Anticommuting sets for nine Pauli strings on four qubits

Each site has a spin ½ with Pauli matrices X, Y, Z, and a string is a product of these. Enclose the lowest eigenvalue E₀ of
  (a) H = X₃ + 3Z₁X₂ − 2Z₁X₃ + X₂X₃ − 3X₂Z₄ + Z₂Z₄ + Y₃X₄ − 4X₁Y₂X₃ + X₁X₂Z₃
  (b) H = 2X₃ + 2Z₁X₂ − Z₁X₃ − X₂X₃ + 2X₂Z₄ + Z₂Z₄ + 2Y₃X₄ + 2X₁Y₂X₃ + X₁X₂Z₃

Bounds are rounded outwards (lower ones down, upper ones up). Percentages come from the rounded numbers as printed.

(a) Giving each term its own lowest eigenvalue, E₀ ≥ −17. These terms anticommute:
  X₃ with Y₃X₄, X₁X₂Z₃
  Z₁X₂ with Z₂Z₄, X₁X₂Z₃
  Z₁X₃ with Y₃X₄, X₁Y₂X₃
  X₂X₃ with Z₂Z₄, Y₃X₄, X₁Y₂X₃, X₁X₂Z₃
  X₂Z₄ with Z₂Z₄, Y₃X₄, X₁Y₂X₃
  Z₂Z₄ with Y₃X₄, X₁Y₂X₃, X₁X₂Z₃
  Y₃X₄ with X₁Y₂X₃, X₁X₂Z₃
A sum Σ aP of mutually anticommuting strings squares to Σ a², so it is at least −√(Σ a²). Splitting the terms into such groups,
  3Z₁X₂ + X₁X₂Z₃ ≥ −√(9 + 1) = −√10
  −4X₁Y₂X₃ + Y₃X₄ − 3X₂Z₄ + Z₂Z₄ ≥ −√(16 + 1 + 9 + 1) = −3√3
  X₃ − 2Z₁X₃ + X₂X₃ ≥ −4 (term by term)
and E₀ ≥ −4 − 3√3 − √10 ≥ −12.3585.

Putting a = ⟨P⟩ gives Σ⟨P⟩² ≤ 1 on any such set. These inequalities can be added with weights, even where the sets overlap. The weighted sets
  2 × {X₃, Y₃X₄, X₁X₂Z₃}
  4 × {Z₁X₃, Y₃X₄, X₁Y₂X₃}
  5 × {Z₁X₂, Z₂Z₄, X₁X₂Z₃}
  2 × {X₂X₃, Z₂Z₄, Y₃X₄, X₁Y₂X₃}
  6 × {X₂Z₄, Z₂Z₄, Y₃X₄, X₁Y₂X₃}
add up to 2⟨X₃⟩² + 5⟨Z₁X₂⟩² + 4⟨Z₁X₃⟩² + 2⟨X₂X₃⟩² + 6⟨X₂Z₄⟩² + 13⟨Z₂Z₄⟩² + 14⟨Y₃X₄⟩² + 12⟨X₁Y₂X₃⟩² + 7⟨X₁X₂Z₃⟩² ≤ 19. By Cauchy–Schwarz, with each squared coupling divided by its coefficient in that sum,
  ⟨H⟩² ≤ 19·(1/2 + 9/5 + 4/4 + 1/2 + 9/6 + 1/13 + 1/14 + 16/12 + 1/7) = 179588/1365,
so E₀ ≥ −11.4703.

For an upper bound, take these blocks side by side (unnormalized, with Z = 1 on ↑):
  (1 − 2i)|↑↑↑⟩ + (1 + 2i)|↑↑↓⟩ + (1 + 2i)|↑↓↑⟩ + (1 − 2i)|↑↓↓⟩ − 6|↓↑↑⟩ + 6|↓↑↓⟩ + (−7 + i)|↓↓↑⟩ + 7|↓↓↓⟩ on sites 1, 2 and 3, with ⟨X₂⟩ = 156/191, ⟨Z₂⟩ = −27/191, ⟨X₃⟩ = −182/191, ⟨Y₃⟩ = −14/191, ⟨Z₁X₂⟩ = −180/191, ⟨Z₁X₃⟩ = 158/191, ⟨X₂X₃⟩ = −148/191, ⟨X₁X₂Z₃⟩ = −56/191, ⟨X₁Y₂X₃⟩ = 106/191
  |↑⟩ on site 4, with ⟨X₄⟩ = 0, ⟨Z₄⟩ = 1
A term's mean is the product of its parts' means in the blocks. This gives ⟨H⟩ = −182/191 + 3·(−180/191) − 2·(158/191) − 148/191 − 3·(156/191) − 27/191 − 4·(106/191) − 56/191 = −2161/191 ≤ −11.3141.

Hence −11.4703 ≤ E₀ ≤ −11.3141, a gap of 1.4% of the trial energy's depth below the spectrum's mean (at 0). Numerically (uncertified) E₀ ≈ −11.4327, so the upper bound has 76% of the slack. In the numerical ground state the sets have Σ⟨P⟩² ≈ 1.00, 1.00, 1.00, 0.97, 1.00. Equality in the bound would need, among other things, ⟨Z₁X₂⟩ ≈ −0.99 and ⟨X₁X₂Z₃⟩ ≈ −0.24, where that state has −0.97 and −0.20.

(b) Term by term, E₀ ≥ −14. Grouping the terms,
  2X₃ + X₁X₂Z₃ ≥ −√(4 + 1) = −√5
  2X₁Y₂X₃ + 2Y₃X₄ + 2X₂Z₄ + Z₂Z₄ ≥ −√(4 + 4 + 4 + 1) = −√13
  2Z₁X₂ − Z₁X₃ − X₂X₃ ≥ −4 (term by term)
and E₀ ≥ −4 − √5 − √13 ≥ −9.8417.

The weighted sets
  2 × {X₃, Y₃X₄, X₁X₂Z₃}
  1 × {Z₁X₃, Y₃X₄, X₁Y₂X₃}
  2 × {Z₁X₂, Z₂Z₄, X₁X₂Z₃}
  1 × {X₂X₃, Z₂Z₄, Y₃X₄, X₁Y₂X₃}
  2 × {X₂Z₄, Z₂Z₄, Y₃X₄, X₁Y₂X₃}
add up to 2⟨X₃⟩² + 2⟨Z₁X₂⟩² + ⟨Z₁X₃⟩² + ⟨X₂X₃⟩² + 2⟨X₂Z₄⟩² + 5⟨Z₂Z₄⟩² + 6⟨Y₃X₄⟩² + 4⟨X₁Y₂X₃⟩² + 4⟨X₁X₂Z₃⟩² ≤ 8. By Cauchy–Schwarz,
  ⟨H⟩² ≤ 8·(4/2 + 4/2 + 1 + 1 + 4/2 + 1/5 + 4/6 + 4/4 + 1/4) = 1214/15,
so E₀ ≥ −8.9963.

For an upper bound, start from the state with Z₁ = X₃ = Z₄ = −1, X₂ = 1. With c = cos θ and s = sin θ, U = exp(iθG/2) has U†PU = cP + i·sPG if P anticommutes with G. Apply U in turn for
  G = Y₁Y₂, c₁ = 21/29, s₁ = 20/29
  G = Z₃X₄, c₂ = 12/13, s₂ = −5/13
  G = X₁X₂Y₃, c₃ = 24/25, s₃ = 7/25
  G = Z₁Y₂Z₄, c₄ = 40/41, s₄ = 9/41
Only products of the fixed strings have nonzero means in the starting state, so ⟨X₃⟩ = −c₂c₃ = −288/325, ⟨Z₁X₂⟩ = −c₃c₄ = −192/205, ⟨Z₁X₃⟩ = c₁c₂ = 252/377, ⟨X₂X₃⟩ = −c₁c₂c₃c₄ = −48384/77285, ⟨X₂Z₄⟩ = −c₁c₂c₄ = −10080/15457, ⟨Z₂Z₄⟩ = −c₃s₄ = −216/1025, ⟨Y₃X₄⟩ = s₂c₄ = −200/533, ⟨X₁Y₂X₃⟩ = −s₁c₂c₄ = −9600/15457, ⟨X₁X₂Z₃⟩ = −c₂s₃ = −84/325. This gives ⟨H⟩ = 2·(−288/325) + 2·(−192/205) − 252/377 + 48384/77285 + 2·(−10080/15457) − 216/1025 + 2·(−200/533) + 2·(−9600/15457) − 84/325 ≤ −7.4539.

Hence −8.9963 ≤ E₀ ≤ −7.4539, a gap of 21% of the trial energy's depth below the spectrum's mean (at 0). Numerically E₀ ≈ −7.4758, so the lower bound has 99% of the slack. In the ground state the sets have Σ⟨P⟩² ≈ 1.00, 0.98, 0.99, 0.96, 1.00. Equality in the bound would need, among other things, ⟨X₂X₃⟩ ≈ 0.89, ⟨X₂Z₄⟩ ≈ −0.89 and ⟨Z₁X₃⟩ ≈ 0.89, where that state has −0.61, −0.65 and 0.67.